Dicke model of 4 + 4 + 1 qubits with a direct dipole coupling

Qubits with Pauli matrices X, Y, Z form groups of N = 4, 4 and 1, and Σₛ sums over group s. They couple to an untruncated mode through q = a + a† and yₛ = ΣₛXᵢ/√Nₛ. In units of a's quantum,
H = a†a + 0.5Σ₁Zᵢ + Σ₂Zᵢ + 2Σ₃Zᵢ + 0.2qy₁ + 0.6qy₂ + 0.25qy₃ − 0.25y₂y₃.
Enclose the ground energy E over all spin sectors, and ⟨q²⟩.

Bounds are rounded outwards (lower ones down, upper ones up), and product states' energies are rounded up. Gaps come from the printed numbers.

With |A|² = A†A, a†a = |a − a†|²/4 + q²/4 − 1/2, so the commuting coordinates x = (q, y₁, y₂, y₃) have the potential xᵀKx/4, with K = [1, 0.4, 1.2, 0.5; 0.4, 0, 0, 0; 1.2, 0, 0, −0.5; 0.5, 0, −0.5, 0]. The qubits' splittings are Δ = 1, 2, 4. If each group were an oscillator (Holstein–Primakoff), the squared frequencies would be the eigenvalues of diag(1, 1, 2, 4)(K + diag(0, 1, 2, 4)), so z⁴ − 22z³ + 98.96z² − 82.04z − 2.8 = 0 and z ≈ −0.0328, 1.12, 4.71, 16.2. A negative root means that ⟨X⟩ = 0 is unstable at large N, so there is no estimate. A product state with ⟨X⟩ = 0.19, 0.3, 0.193, and each mode in its best Gaussian state, gives E ≤ −8.005. Ritz's method on 650 permutation-symmetric states about ⟨X⟩ = 0 gives E ≤ −8.269, a gain of C ≈ 0.264.

From below, subtract |A|²/4 for one operator A on each mode and each qubit, as if the ground state were a Gaussian in x.
For a: A = (a − a†) + 0.68q + 0.277y₁ + 0.528y₂ + 0.129y₃. Its commutator leaves (0.68 − 1)/2 = −0.16.
For a qubit of group 1: A = −icY + 1.029(X − y₁/√4) + (0.262q + 0.987y₁ − 0.053y₂ − 0.008y₃)/√4. Its own X has the weight 1.029 + (0.987 − 1.029)/4 = 1.0185, so c = 1/1.0185 ≈ 0.98184 makes the commutator supply 0.5Z. In the sum over the group, Σ(X − y/√N)² = N − y² and its cross terms cancel, so the group costs 4(c² + 1.029²)/4 ≤ 2.023.
For a qubit of group 2: A = −icY + 1.517(X − y₂/√4) + (0.64q − 0.068y₁ + 1.406y₂ − 0.125y₃)/√4. Its own X has the weight 1.517 + (1.406 − 1.517)/4 = 1.48925, so c = 2/1.48925 ≈ 1.3430, and the cost is 4(c² + 1.517²)/4 ≤ 4.105.
For the single qubit: A = −icY + 0.241q − 0.017y₁ − 0.191y₂ + 2.049y₃, with c = 4/2.049. Adding 2.058²(y₃² − 1)/4 = 0 makes its cost (c² + 2.058²)/4 ≤ 2.012.
Let W's rows be the linear forms in x that end each A. What is left of K is
K + diag(0, 1.029², 1.517², 2.058²) − WᵀW = [0.001275, 0.000663, 0.001037, 0.000567; 0.000663, 0.00303, −0.001584, −0.001504; 0.001037, −0.001584, 0.006379, −0.001427; 0.000567, −0.001504, −0.001427, 0.004633].
That is positive semidefinite, with the nonzero pivots 0.0013, 0.0027, 0.0039, 3.3e-4, so E ≥ −0.16 − 2.023 − 4.105 − 2.012 = −8.3.

With more digits, and with parts of W left out:
restriction | lower bound | gap/C | time
no x in the mode's A (adiabatic) | −8.515 | 0.93 | 10 ms
W diagonal | −10.141 | 7.1 | 10 ms
no q in the qubits' A | −8.660 | 1.5 | 10 ms
no y in the mode's A | −8.410 | 0.53 | 10 ms
no restriction | −8.296 | 0.10 | 9 ms

Re-optimized squares give H + 0.05q² ≥ −8.178 and H − 0.05q² ≥ −8.551. Subtracting E ≤ −8.269 and dividing shows 1.82 ≤ ⟨q²⟩ ≤ 5.64 in the ground state, where a's vacuum has 1.

With one thing changed, and C taken afresh in each row:
change | product state's ⟨X⟩ | its energy | oscillator estimate | E | gap/C
mode–qubit couplings × 0.25 | 0, 0, 0 | −8.000000 | −8.021225 | [−8.021099, −8.021050] | 0.0023
× 0.5 | 0, 0, 0 | −8.00000 | −8.05636 | [−8.05575, −8.05541] | 0.0061
× 0.75 | 0, 0, 0 | −8.0000 | −8.1304 | [−8.1266, −8.1242] | 0.019
× 1.5 | 0.824, 0.915, 0.751 | −10.282 | unstable | [−10.549, −10.330] | 4.6
× 2 | 0.943, 0.975, 0.896 | −15.427 | unstable | [−15.624, −15.445] | 9.9
each N × 4 | 0.19, 0.3, 0.193 | −32.020 | unstable | [−32.356, −32.324] | 0.11
each N × 20 | 0.19, 0.3, 0.193 | −160.103 | unstable | [−160.466, −160.381] | 0.31